Charge transfer with four strictly correlated electrons on 8 sites of a triangular lattice

A finite lattice model has four electrons, at most one per site. Along two unit vectors at 60°, the sites are A (3,0), B (3,1), C (0,2), D (1,2), E (2,2), F (0,3), G (1,3), H (0,4):

      A
       B
  C D E
   F G
    H

The screened pair energy 120 exp(−r/2)/r is rounded to w = 73, 29, 22, 12, 9, 5 at squared distances r² = 1, 3, 4, 7, 9, 13. For 0 ≤ x ≤ 0.7 the mean occupations are ρ = A 0.3 + x, B 0.4, C 1 − x, D 0.5, E 0.4, F 0.8 − x, G 0.4, H 0.2 + x. A plan is a mixture of configurations (lists of occupied sites) with these means, and V(x) is the least mean repulsion of any plan.

The pair energies are
   B  C  D  E  F  G  H
A 73 12 22 29  9 12  5
B    12 29 73 12 22  9
C       73 22 73 29 22
D          73 73 73 29
E             29 73 22
F                73 73
G                   73

Lower bounds. For a potential u on the sites, let c be the least of repulsion minus summed u over the 70 configurations. Averaging over a plan gives V(x) ≥ c + Σ u_i ρ_i(x), a line of slope u_A + u_H − u_C − u_F. Each u below is optimal at the stated x, and a configuration that attains c is in brackets.
1. At x = 0, u = (0, 13, 115, 169, 84, 169, 118, 67) has c = 174 − 368 = −194 (ACEF) and Σuρ = 434.1 − 217x, so V ≥ 240.1 − 217x.
2. At x = 0.7, u = (27, 48, 0, 68, 61, 55, 95, 48) has c = 167 − 191 = −24 (ABDH) and Σuρ = 177.3 + 20x, so V ≥ 153.3 + 20x.
3. Lines 1 and 2 cross at x ≈ 0.37, where u = (0, 20, 20, 81, 39, 71, 66, 9) has c = 201 − 157 = 44 (ABFG) and Σuρ = 169.1 − 82x, so V ≥ 213.1 − 82x.
4. Lines 1 and 3 cross at x = 0.2, where u = (0, 20, 68, 129, 87, 119, 114, 57) has c = 174 − 274 = −100 (ACEF) and Σuρ = 327.5 − 130x, so V ≥ 227.5 − 130x.
5. Lines 2 and 3 cross at x ≈ 0.59, where u = (0, 14, 7, 75, 27, 58, 61, 10) has c = 167 − 99 = 68 (ABDH) and Σuρ = 133.7 − 55x, so V ≥ 201.7 − 55x.
6. Lines 1 and 4 cross at x ≈ 0.14, where u = (0, 13, 111, 165, 80, 161, 114, 63) has c = 174 − 352 = −178 (ACEF) and Σuρ = 417.7 − 209x, so V ≥ 239.7 − 209x.
7. Lines 3 and 5 cross at x ≈ 0.42, where u = (0, 20, 13, 81, 39, 64, 73, 16) has c = 201 − 157 = 44 (ABFG) and Σuρ = 160.7 − 61x, so V ≥ 204.7 − 61x.
8. Lines 2 and 5 cross at x ≈ 0.65, where u = (0, 21, 7, 75, 34, 58, 68, 17) has c = 167 − 113 = 54 (ABDH) and Σuρ = 143.5 − 48x, so V ≥ 197.5 − 48x.
9. Lines 4 and 6 cross at x ≈ 0.15, where u = (0, 13, 75, 129, 80, 125, 114, 63) has c = 174 − 280 = −106 (ACEF) and Σuρ = 334.9 − 137x, so V ≥ 228.9 − 137x.

Upper bounds. At both ends, and wherever the highest line changes, a plan attains it:
x = 0: 0.2 ACFG + 0.2 BCDF + 0.2 BCFG + 0.2 CDEH + 0.1 ACEF + 0.1 CDEF costs 0.2·208 + 0.2·272 + 0.2·221 + 0.2·241 + 0.1·174 + 0.1·343 = 240.1.
Lines 1 and 6, x = 0.4/8 = 0.05: 0.25 CDEH + 0.2 BCDF + 0.2 BCFG + 0.15 ACEF + 0.15 ACFG + 0.05 ADFG costs 0.25·241 + 0.2·272 + 0.2·221 + 0.15·174 + 0.15·208 + 0.05·262 = 229.25.
Lines 6 and 9, x = 10.8/72 = 0.15: 0.25 ACEF + 0.2 BCDH + 0.2 BCFG + 0.15 ADFG + 0.15 CDEH + 0.05 ACFG costs 0.25·174 + 0.2·174 + 0.2·221 + 0.15·262 + 0.15·241 + 0.05·208 = 208.35.
Lines 9 and 4, x = 1.4/7 = 0.2: 0.2 ACEF + 0.2 ADFG + 0.2 BCDH + 0.2 BCFG + 0.1 ACEH + 0.1 CDEH costs 0.2·174 + 0.2·262 + 0.2·174 + 0.2·221 + 0.1·112 + 0.1·241 = 201.5.
Lines 4 and 3, x = 14.4/48 = 0.3: 0.3 ACEH + 0.2 ADFG + 0.2 BCDH + 0.1 ACEF + 0.1 BCFG + 0.1 BDFG costs 0.3·112 + 0.2·262 + 0.2·174 + 0.1·174 + 0.1·221 + 0.1·282 = 188.5.
Lines 3 and 7, x = 8.4/21 = 0.4: 0.4 ACEH + 0.2 ADFG + 0.2 BCDH + 0.1 ABFG + 0.1 BDFG costs 0.4·112 + 0.2·262 + 0.2·174 + 0.1·201 + 0.1·282 = 180.3.
Lines 7 and 5, x = 3/6 = 0.5: 0.3 ACEH + 0.2 ABFG + 0.2 BCDH + 0.1 ADEH + 0.1 ADFG + 0.1 ADGH costs 0.3·112 + 0.2·201 + 0.2·174 + 0.1·180 + 0.1·262 + 0.1·214 = 174.2.
Lines 5 and 8, x = 4.2/7 = 0.6: 0.3 ACEH + 0.2 ABFG + 0.2 ADGH + 0.1 ABDH + 0.1 ADEH + 0.1 BCDH costs 0.3·112 + 0.2·201 + 0.2·214 + 0.1·167 + 0.1·180 + 0.1·174 = 168.7.
Lines 8 and 2, x = 44.2/68 = 0.65: 0.35 ACEH + 0.2 ABDH + 0.2 ADGH + 0.15 ABFG + 0.05 ADEH + 0.05 BDGH costs 0.35·112 + 0.2·167 + 0.2·214 + 0.15·201 + 0.05·180 + 0.05·235 = 166.3.
x = 0.7: 0.3 ACEH + 0.2 ABDH + 0.2 ADGH + 0.1 ABFG + 0.1 ABGH + 0.1 ADEH costs 0.3·112 + 0.2·167 + 0.2·214 + 0.1·201 + 0.1·194 + 0.1·180 = 167.3.
Mixing neighbouring plans attains it in between, so V is exact throughout. Its greatest sag below its end-to-end chord is 20.4, and relative to that the largest gap was 110% with 2 lines, 24% with 3, 22% with 4, 3.7% with 5, 2.3% with 6 and 1.6% with 7 or 8.

At a kink two potentials are optimal, so their difference stops a combination of counts n from fluctuating:
x | slope | in every optimal plan
0.05 | −217 → −209 | n(AB) − n(F) = 0
0.15 | −209 → −137 | n(CDF) = 2
0.2 | −137 → −130 | 7n(BE) − 6n(FH) − 7n(C) = −6
0.3 | −130 → −82 | n(AB) = 1
0.4 | −82 → −61 | n(GH) − n(CF) = 0
0.5 | −61 → −55 | n(A) − n(EG) = 0
0.6 | −55 → −48 | n(BEGH) = 2
0.65 | −48 → 20 | 2n(H) − 15n(F) − 17n(CD) = −15, and also n(CDF) = 1
For any bias b between −209 and −137, V(x) − bx is least at x = 0.15.